Two electrons in an elliptic quantum dot in a magnetic field

Two electrons in a trap with frequencies 1 and 2.5, and a magnetic field of cyclotron frequency 0.5, have the relative Hamiltonian H = p² + ¼[1.0625x² + 6.3125y²] − 0.25L + λ/r on ℝ², in oscillator units, with λ = 9 and L the angular momentum. E₁ ≤ E₂ ≤ … are its singlet levels that are even under inversion.

Bounds, including ρ, are rounded outwards (lower ones down, upper ones up), and the starting bound on E₁₀ is lowered by a further 0.001. Gaps come from the printed numbers.

At λ = 0 the modes have frequencies ½[√(3.5² + 0.5²) ∓ √(1.5² + 0.5²)], so the levels 0.9771975(i + ½) + 2.5583364(j + ½), with i + j even, begin with 1.7678 at (0, 0), 3.7222 at (2, 0), 5.3033 at (1, 1), 5.6766 at (4, 0), 6.8844 at (0, 2), 7.2577 at (3, 1), 7.6310 at (6, 0), 8.8388 at (2, 2), 9.2121 at (5, 1) and 9.5853 at (8, 0). The tangent 9/r ≥ 13.5/2.64 − 4.5r²/2.64³ takes 0.97827 off each squared trap frequency, leaving modes 0.1440 and 2.3500. So E₁ ≥ 6.360 from 5.1136 + 0.5 × 0.1440 + 0.5 × 2.3500 and E₂ ≥ 6.648 from 5.1136 + 2.5 × 0.1440 + 0.5 × 2.3500.

Trial functions are rᵏ exp(ilθ) exp(−0.4r²), with θ the angle from the x axis and |l| ≤ k ≤ D, where the two lowest powers of l = 0 enter only as 1 + λr to keep ⟨H²⟩ finite. H sends rᵏ to (l² − k²)rᵏ⁻² + λrᵏ⁻¹ + (1.6k + 1.6 − 0.25l)rᵏ + (0.938125 − 1.3125 cos²θ)rᵏ⁺², and between l = −2, 0 and 2, cos²θ has diagonal 1/2, 1/2, 1/2 and couplings 1/4 and 1/4.

Levels rise with λ, and if Eₙ₊₁ ≥ ρ, a state with mean η < ρ and variance σ² proves Eₙ ≥ η − σ²/(ρ − η). So start from E₁₀ ≥ 9.584, and raise λ while the Ritz value of E₉ (D = 28) stays under that.
λ | Ritz values just below η | η − σ²/(ρ − η) | from here on
0.75 | 7.48, 7.66, 8.05, 9.23 | 9.5479 − (5.4×10⁻⁸)/(9.584 − 9.5479) | E₉ ≥ 9.547
1.25 | 6.43, 7.78, 7.95, 8.36 | 9.4804 − (1.2×10⁻⁷)/(9.547 − 9.4804) | E₈ ≥ 9.48
3 | 6.94, 7.44, 8.60, 8.84 | 9.44103 − (4.38×10⁻⁷)/(9.48 − 9.44103) | E₇ ≥ 9.441
4 | 6.54, 7.42, 8.00, 9.04 | 9.3054 − (3.8×10⁻⁷)/(9.441 − 9.3054) | E₆ ≥ 9.305
4.5 | 5.27, 6.81, 7.65, 8.27 | 9.2524 − (8.3×10⁻⁹)/(9.305 − 9.2524) | E₅ ≥ 9.252
6.25 | 6.07, 7.66, 8.42 | 9.1676 − (1.4×10⁻⁷)/(9.252 − 9.1676) | E₄ ≥ 9.167
8 | 6.80, 8.41 | 9.1386 − (2.9×10⁻⁹)/(9.167 − 9.1386) | E₃ ≥ 9.138

At λ = 9, take ρ = 9.138. On the lowest two Ritz vectors, each negative eigenvalue μ of H − ρ against (H − ρ)² gives one of Lehmann's lower bounds ρ + 1/μ, from E₂ down. E₁'s gap is relative to its Coulomb shift 5.42.
D | functions | E₂ | E₁ | σ² for E₁ | gap | time
4 | 12 | [6.87, 9.90] | ≤ 7.484 | 1.2 | – | 10 ms
6 | 24 | [7.21, 9.27] | ≤ 7.251 | 0.40 | – | 10 ms
8 | 40 | [7.22, 8.95] | [4.45, 7.20] | 0.10 | 51% | 20 ms
12 | 84 | [8.56, 8.82] | [7.1824, 7.1847] | 0.0036 | 0.042% | 40 ms
16 | 144 | [8.7962, 8.8061] | [7.184337, 7.184377] | 7.6×10⁻⁵ | 0.00074% | 80 ms
24 | 312 | [8.8058271, 8.8058314] | [7.184372573, 7.184372581] | 1.5×10⁻⁸ | 1.5×10⁻⁷% | 0.20 s
Neither 3.7222 nor 6.648 could have served as Temple's ρ for E₁. E₁'s trial state has weights 0.0002, 0.0023, 0.0208, 0.1287, 0.3804, 0.3224, 0.1142, 0.0258, 0.0045, 0.0007 in l = −8, −6, −4, −2, 0, 2, 4, 6, 8, 10, and under 0.0001 in each other l.